Free energy of the Ising model with couplings of both signs in a field on the prismatic pentagonal lattice with two types of bond

The infinite prismatic pentagonal lattice has sites A, B and C in each cell (x,y). With a bare letter meaning cell 0, the bonds of type 1 are the translates of A–B, A–B(−1,0) and C–C(1,0); those of type 2 are the translates of A–C(0,−1) and B–C. Each site has a spin + or −, and δᵢⱼ is 1 for equal spins and 0 otherwise, while uᵢ is 1 for + and 0 for −. The Boltzmann weight has a factor 3^δᵢⱼ for each bond of type 1, (1/2)^δᵢⱼ for each bond of type 2 and (5/3)^uᵢ for each site. Up to a shift of the energy's zero, that is H = −ΣJσᵢσⱼ − hΣσᵢ with βJ₁ = 0.549, βJ₂ = −0.347 and βh = 0.255. Z sums these weights on a box of N sites with free boundaries. Bound p = lim (ln Z)/N, which is −βf per site.

Bounds are rounded outwards (lower ones down, upper ones up). Gaps and percentages come from the printed numbers.

Give the states +, − independent probabilities (20/21, 1/21) on A and B; (1/14, 13/14) on C. By Gibbs–Bogoliubov, p is at least any state's entropy plus its mean log weight, here 0.2134 + 0.8953 ln 3 + (11/147) ln(1/2) + (83/126) ln(5/3), so p ≥ 1.4816.

Order the sites by y, then x, then letter, and write the weight as a product of one factor W per site, which depends on that site and on a few earlier ones, its shield. Summing over the last site turns its W into a number R(shield), and so on backwards, so each site multiplies Z by between min R and max R. Moving a positive factor from some sites in one W to their translates in another leaves p unchanged, and can make R more even. Each site is numbered 0, and its shield 1, 2, … is the first k of its list, but always includes those before the semicolon, with which it interacts.
A: B(−1,0), C(0,−1); C(−1,0), C(1,−1), C(2,−1), C(3,−1), C(4,−1), C(−2,0), C(5,−1), C(6,−1)
B: A; C(−1,0), C(1,−1), C(2,−1), C(3,−1), C(4,−1), C(−2,0), C(5,−1), C(6,−1), C(−3,0)
C: B, C(−1,0); C(2,−1), C(1,−1), C(3,−1), C(4,−1), C(−2,0), C(5,−1), C(−3,0), C(6,−1)

With nothing moved, only the sites that interact with site 0 matter.
A: W = 3^δ₀₁ · (1/2)^δ₀₂ · (5/3)^u₀, so R(++) = 5/2 + 1 = 7/2, R(+−) = 5 + 1/2 = 11/2, R(−+) = 5/6 + 3 = 23/6, R(−−) = 5/3 + 3/2 = 19/6.
B: W = 3^δ₀₁ · (5/3)^u₀, so R(+) = 5 + 1 = 6, R(−) = 5/3 + 3 = 14/3.
C: W = 3^δ₀₂ · (1/2)^δ₀₁ · (5/3)^u₀, so R(++) = 5/2 + 1 = 7/2, R(+−) = 5/6 + 3 = 23/6, R(−+) = 5 + 1/2 = 11/2, R(−−) = 5/3 + 3/2 = 19/6.
Hence 19/6 × 14/3 × 19/6 ≤ e^(3p) ≤ 11/2 × 6 × 11/2, and 1.281 ≤ p ≤ 1.734.

At k = 1, move factors from 1 of A to 0 of B; 2 of A to 0 of C; 1 of B to 0 of A; 1 of C to 0 of B and 2 of C to 0 of C.
A: W = 3^δ₀₁ · (1/2)^δ₀₂ · (5/3)^u₀ · (11/16)^u₁ · (5/4)^u₂ · (10/7)^u₀, so R(++) = 1375/448 + 55/64 = 55/14, R(+−) = 275/56 + 11/32 = 1177/224, R(−+) = 125/84 + 15/4 = 110/21, R(−−) = 50/21 + 3/2 = 163/42.
B: W = 3^δ₀₁ · (5/3)^u₀ · (16/11)^u₀ · (7/10)^u₁ · (7/8)^u₀, so R(+) = 49/11 + 7/10 = 567/110, R(−) = 70/33 + 3 = 169/33.
C: W = 3^δ₀₂ · (1/2)^δ₀₁ · (5/3)^u₀ · (4/5)^u₀ · (8/7)^u₁ · (14/11)^(u₀ − u₂), so R(++) = 16/7 + 44/49 = 156/49, R(+−) = 32/33 + 24/7 = 1016/231, R(−+) = 4 + 11/28 = 123/28, R(−−) = 56/33 + 3/2 = 211/66.
Hence 163/42 × 169/33 × 156/49 ≤ e^(3p) ≤ 1177/224 × 567/110 × 1016/231, and 1.382 ≤ p ≤ 1.594.

At k = 2, move factors from 1,2 of C to 0,2 of B; 1 of A to 0 of B; 2 of A to 0 of C; 1 of B to 0 of A; 2 of B to 0 of C; 1 of C to 0 of B and 2 of C to 0 of C.
A: W = 3^δ₀₁ · (1/2)^δ₀₂ · (5/3)^u₀ · (17/25)^u₁ · (5/4)^u₂ · (19/13)^u₀, so R(++) = 323/104 + 17/20 = 2057/520, R(+−) = 323/65 + 17/50 = 3451/650, R(−+) = 475/312 + 15/4 = 1645/312, R(−−) = 95/39 + 3/2 = 307/78.
B: W = 3^δ₀₁ · (5/3)^u₀ · (5/7)^δ₀₂ · (25/17)^u₀ · (13/19)^u₁ · (11/10)^u₂ · (11/12)^u₀, so R(++) = 3.623 + 0.753 = 4.376, R(+−) = 4.6117 + 0.4887 ≈ 5.100, R(−+) = 1.765 + 3.300 = 5.065, R(−−) = 2.247 + 2.143 = 4.390.
C: W = 3^δ₀₂ · (1/2)^δ₀₁ · (5/3)^u₀ · (7/5)^δ₁₂ · (4/5)^u₀ · (10/11)^u₀ · (12/11)^u₁ · (7/6)^(u₀ − u₂), so R(++) = 336/121 + 72/55 = 2472/605, R(+−) = 280/363 + 36/11 = 1468/363, R(−+) = 40/11 + 3/7 = 313/77, R(−−) = 196/99 + 21/10 = 4039/990.
Hence, rounding outwards, 307/78 × 4.376 × 1468/363 ≤ e^(3p) ≤ 3451/650 × 5.101 × 2472/605, and 1.414 ≤ p ≤ 1.569.

At k = 3, move factors from 1,2 of A to 0,3 of B; 1,2 of C to 0,2 of B; 1 of A to 0 of B; 2 of A to 0 of C; 1 of B to 0 of A and 3 of B to 0 of C.
A: W = 3^δ₀₁ · (1/2)^δ₀₂ · (5/3)^u₀ · (4/3)^δ₁₂ · (2/3)^u₁ · (14/11)^u₂ · (23/15)^u₀, so R(+++) = R(++−) = 1288/297 + 112/99 = 1624/297, R(−−+) = R(−−−) = 92/27 + 2 = 146/27, and otherwise R = 49/9.
B: W = 3^δ₀₁ · (5/3)^u₀ · (3/4)^δ₀₃ · (8/11)^δ₀₂ · (3/2)^u₀ · (15/23)^u₁ · (11/9)^u₃, so R(+++) = 4.058, R(++−) = 3.557 + 0.489 = 4.046, R(+−+) = 5.063, R(+−−) = 5.247, R(−++) = 1.6667 + 3.6667 ≈ 5.333, R(−+−) = 4.068, R(−−+) = 4.958, R(−−−) = 4.136.
C: W = 3^δ₀₂ · (1/2)^δ₀₁ · (5/3)^u₀ · (11/8)^δ₁₂ · (11/14)^u₀ · (9/11)^u₀, so R(+++) = R(++−) = 495/224 + 11/8 = 803/224, R(−++) = R(−+−) = 45/14 + 1/2 = 26/7, and otherwise R = 99/28.
Hence, rounding outwards, 146/27 × 4.046 × 99/28 ≤ e^(3p) ≤ 1624/297 × 5.334 × 26/7, and 1.449 ≤ p ≤ 1.562.

Next, arbitrary moved factors are optimized for each side separately, the lower one by a local search. The upper bound is then the Markov entropy decomposition, which replaces the entropy per site by that of a site given its shield. Gaps are relative to Δ = p − 1.2668, the gain over uniformly random states, which is 0.244 at the midpoint of the best bounds.
k | shield states | p ≥ | p ≤ | gap/Δ | time
1 | 10 | 1.500 | 1.571 | 29% | 0.09 s
2 | 12 | 1.502 | 1.548 | 19% | 0.09 s
3 | 24 | 1.506 | 1.525 | 7.8% | 0.1 s
4 | 48 | 1.5091 | 1.5148 | 2.3% | 0.1 s
6 | 192 | 1.5102 | 1.5120 | 0.74% | 0.3 s
8 | 768 | 1.51057 | 1.51134 | 0.32% | 2 s
10 | 3,072 | 1.51070 | 1.51109 | 0.16% | 28 s

Adding C(1,−1) for A, C(2,−1) for B and C(1,−1) for C at k = 4 divides the gap by 3.3, while adding C(−1,0) for B at k = 2 removes 35% of it. The Bethe approximation, 1.5082, lies 1.0% of Δ below the best lower bound. At k = 6, the upper bound is 1.734 with nothing moved, 1.5702 with one-site factors, 1.5139 with pairs and 1.5120 with triples, as with all factors.

The local distribution that attains the k = 10 upper bound has, uncertified, ⟨δᵢⱼ⟩ = 0.838 on type 1, ⟨δᵢⱼ⟩ = 0.238 on type 2 and ⟨uᵢ⟩ = 0.655, against 0.895, 0.112 and 0.659 in the product state. With the weight (5/3)^(uᵢ) changed to w^(uᵢ), w = 100/63 gives p ≤ 1.47933 and w = 7/4 gives p ≤ 1.54325. As p is convex in ln w, with slope ⟨uᵢ⟩, chords to p ≥ 1.51070 prove 0.642 ≤ ⟨uᵢ⟩ ≤ 0.668, averaged over sites.